Sharing the kinetic energy among the terms of the potential −1/r + r

In the continuum in three dimensions, H = −∇² + V(r) (ħ = 1, mass ½), with V(r) = −1/r + r. Bound the lowest level E for ℓ = 0, ℓ = 1 and ℓ = 3 by splitting H into two one-term problems. Errors, in brackets, are relative to the kinetic energy.

Bounds are rounded outwards (lower ones down, upper ones up), and the scaled levels ε are rounded down. Errors come from the printed numbers.

Give each term a share x of T = −∇². The lowest level of a sum is at least the sum of the lowest levels, which by scaling are ε/x for −1/r and x^(1/3) ε for r. Each ε is the level for coefficients of unit size. It depends on λ, where the centrifugal term is (λ² − ¼)/r². For −1/r, ε = −1/(1 + 2λ)². Validated node counts bound ε from below in the other cases. The best shares make ⟨T⟩ equal in the pieces' own ground states. Next, λ²/r² can have its own shares y, so that a piece's kinetic part is proportional to x(−d²/dr² − 1/(4r²)) + yλ²/r², and its own λ is λ√(y/x). The best y make the pieces agree on ⟨1/r²⟩ too. Moments are uncertified, as is a piece's slack, which is its energy in the true state minus its lowest level. Errors are measured from the middle of the true level's interval.

For ℓ = 0, λ = 0.5, and the true level has 1.397875 < E < 1.397876, ⟨T⟩ ≈ 1.17 and ⟨1/r²⟩ ≈ 1.96. With ε = −0.25 and 2.3381, equal shares give −0.5000 + 1.8558, or E ≥ 1.355 (3.7%), and ⟨T⟩ ≈ 1.00 and 1.24. Shares 0.461 and 0.539 give −0.5423 + 1.9028, or E ≥ 1.360 (3.2%), with ⟨T⟩ ≈ 1.18 and 1.18, and ⟨1/r²⟩ ≈ 2.35 and 1.70. With both kinds of share:
term | x | y | own λ | ε | level | ⟨1/r²⟩ | share of slack
−1/r | 0.34 | 0.615 | 0.67246 | −0.181863 | −0.5349 | 2.00 | 67%
r | 0.66 | 0.385 | 0.38188 | 2.20336 | 1.9184 | 2.00 | 33%
This sums to E ≥ 1.383 (1.3%), so y removes 61% of the error. The radial function exp(−½(r/b)²) has ⟨H⟩ ≈ 1.5/b² − 1.12838/b + 1.12838b. At b = 1.15 that is 1.1342 − 0.9812 + 1.2976, so E ≤ 1.451 (4.5%). The radial function exp(−½(r/b)^1.4) has ⟨H⟩ ≈ 0.7161313/b² − 0.8288281/b + 1.646476b. At b = 0.781 that is 1.174061 − 1.061240 + 1.285898, so E ≤ 1.39872 (0.072%).

For ℓ = 1, λ = 1.5, and the true level has 2.8256466 < E < 2.8256467, ⟨T⟩ ≈ 1.32 and ⟨1/r²⟩ ≈ 0.382. With ε = −0.0625 and 3.36125, equal shares give −0.125 + 2.668, or E ≥ 2.54 (22%), and ⟨T⟩ ≈ 0.250 and 1.78. Shares 0.218 and 0.782 give −0.2867 + 3.0967, or E ≥ 2.810 (1.2%), with ⟨T⟩ ≈ 1.32 and 1.32, and ⟨1/r²⟩ ≈ 0.438 and 0.370. With both kinds of share:
term | x | y | own λ | ε | level | ⟨1/r²⟩
−1/r | 0.11 | 0.269 | 2.3457 | −0.030872 | −0.28065 | 0.382
r | 0.89 | 0.731 | 1.3594 | 3.22745 | 3.10448 | 0.382
This sums to E ≥ 2.8238 (0.14%), so y removes 88% of the error. The radial function r exp(−½(r/b)^1.6) has ⟨H⟩ ≈ 1.46107124/b² − 0.5904627/b + 1.9645907b. At b = 1.05 that is 1.3252347 − 0.5623454 + 2.0628202, so E ≤ 2.825710 (0.0048%).

For ℓ = 3, λ = 3.5, and the true level has 4.7267520 < E < 4.7267521, ⟨T⟩ ≈ 1.80 and ⟨1/r²⟩ ≈ 0.118. With ε = −0.015625 and 5.05092, equal shares give −0.031 + 4.009, or E ≥ 3.97 (42%), and ⟨T⟩ ≈ 0.0625 and 2.67. Shares 0.0932 and 0.9068 give −0.16765 + 4.88886, or E ≥ 4.7212 (0.31%), with ⟨T⟩ ≈ 1.80 and 1.80, and ⟨1/r²⟩ ≈ 0.128 and 0.117. With both kinds of share:
term | x | y | own λ | ε | level | ⟨1/r²⟩
−1/r | 0.037 | 0.105 | 5.8961 | −0.00611104 | −0.165163 | 0.118
r | 0.963 | 0.895 | 3.3742 | 4.95354 | 4.891677 | 0.118
This sums to E ≥ 4.72651 (0.013%), so y removes 96% of the error. The radial function r³ exp(−½(r/b)^1.7) has ⟨H⟩ ≈ 2.8123423/b² − 0.4124925/b + 2.6055242b. At b = 1.25 that is 1.7998991 − 0.3299940 + 3.2569053, so E ≤ 4.726811 (0.0033%).